Two proposed lower bounds for three attracting masses, 2, 5 and 5

In the 3D continuum (ħ = 1), three particles with masses 2, 5 and 5 have
H = p₁²/4 + p₂²/10 + p₃²/10 − 2/r₁₂ − 1/r₁₃ − 3/r₂₃.
E is the bottom of the spectrum at zero total momentum, with no exchange symmetry imposed.
Test these claims.
(a) With reduced masses 10/7, 10/7 and 5/2, no pair can lie below its own ground state, so E ≥ −20/7 − 5/7 − 45/4.
(b) E is concave in the inverse masses and couplings, so they may be replaced by their means, 0.3 and 2. Hall and Post's bound then gives E ≥ −(9/8)·2²/0.3.

Final and intermediate bounds are rounded outwards (lower ones down, upper ones up), with their coefficients rounded in the safe direction. The gap comes from the printed bounds.

1. A trial state. Any state's mean energy bounds E from above. Put r₁₂ = x + y, r₁₃ = x + z, r₂₃ = y + z, with volume r₁₂r₁₃r₂₃ dx dy dz. For the weight exp(−αx − βy − γz), let Π = αβγ. In units of 1/Π³, the overlap (the integral of 1) is 2(α + β + γ)(αβ + αγ + βγ) − 4Π, and the integral of 1/r₁₂ is 2α²β² + (α + β + γ)Π. By parts, ψ = e^(−F) has ⟨p²⟩ = ⟨∇²F⟩/2. Take ψ = exp(−3r₁₂/2 − r₁₃ − 4r₂₃).
ψ² has (α, β, γ) = (5, 11, 10), Π = 550 and overlap 2·26·215 − 4·550 = 8980. 1/r₁₂ gives 2·55² + 14300 = 20350, 1/r₁₃ gives 2·50² + 14300 = 19300 and 1/r₂₃ gives 2·110² + 14300 = 38500.
Then p₁² gives (3/2)·20350 + 19300 = 49825, p₂² gives (3/2)·20350 + 4·38500 = 184525 and p₃² gives 19300 + 4·38500 = 173300. The kinetic energy is (1/4)·49825 + 0.1·184525 + 0.1·173300 = 192955/4 and the net attraction is 2·20350 + 19300 + 3·38500 = 175500.
Multiplying the exponents by λ gives ⟨H⟩ ≤ 5.3718λ² − 19.543λ. At λ ≈ 1.819, E ≤ −19.543²/(4·5.3718) ≤ −17.77.

2. A bound that holds. Each of these momenta is conjugate to its pair's separation, and is squared using p₁ + p₂ + p₃ = 0:
k₁₂ = 7p₁/8 − p₂/8, k₁₂² = 7p₁²/8 + p₂²/8 − 7p₃²/64
k₁₃ = 0.8p₁ − p₃/5, k₁₃² = 0.8p₁² − 0.16p₂² + p₃²/5
k₂₃ = 0.47p₂ − 0.53p₃, k₂₃² = −0.2491p₁² + 0.47p₂² + 0.53p₃²
The kinetic energy is at least 0.232k₁₂² + 0.118k₁₃² + 0.191k₂₃², term by term:
p₁²: (7/8)·0.232 + 0.8·0.118 − 0.2491·0.191 ≤ 1/4
p₂²: (1/8)·0.232 − 0.16·0.118 + 0.47·0.191 ≤ 0.1
p₃²: −(7/64)·0.232 + 0.2·0.118 + 0.53·0.191 ≤ 0.1
As ak² − g/r ≥ −g²/(4a), E ≥ −(4/0.232 + 1/0.118 + 9/0.191)/4 ≥ −18.21.

3. The claims.
(a) comes to −14.83 (rounded down), and is false: the trial state lies at least 2.94 below it. At zero total momentum the pairs' kinetic energies add up to the total only with the weights (mᵢ + mⱼ)/12, which are 7/12, 7/12 and 5/6.
(b) comes to −15, and is false: the trial state lies at least 2.77 below it. Concavity runs the other way: the symmetric system is the mean of the six relabellings of this one, so its energy is at least E.

Result: −18.21 ≤ E ≤ −17.77. The gap is 2.5% of the trial state's total binding, 17.77.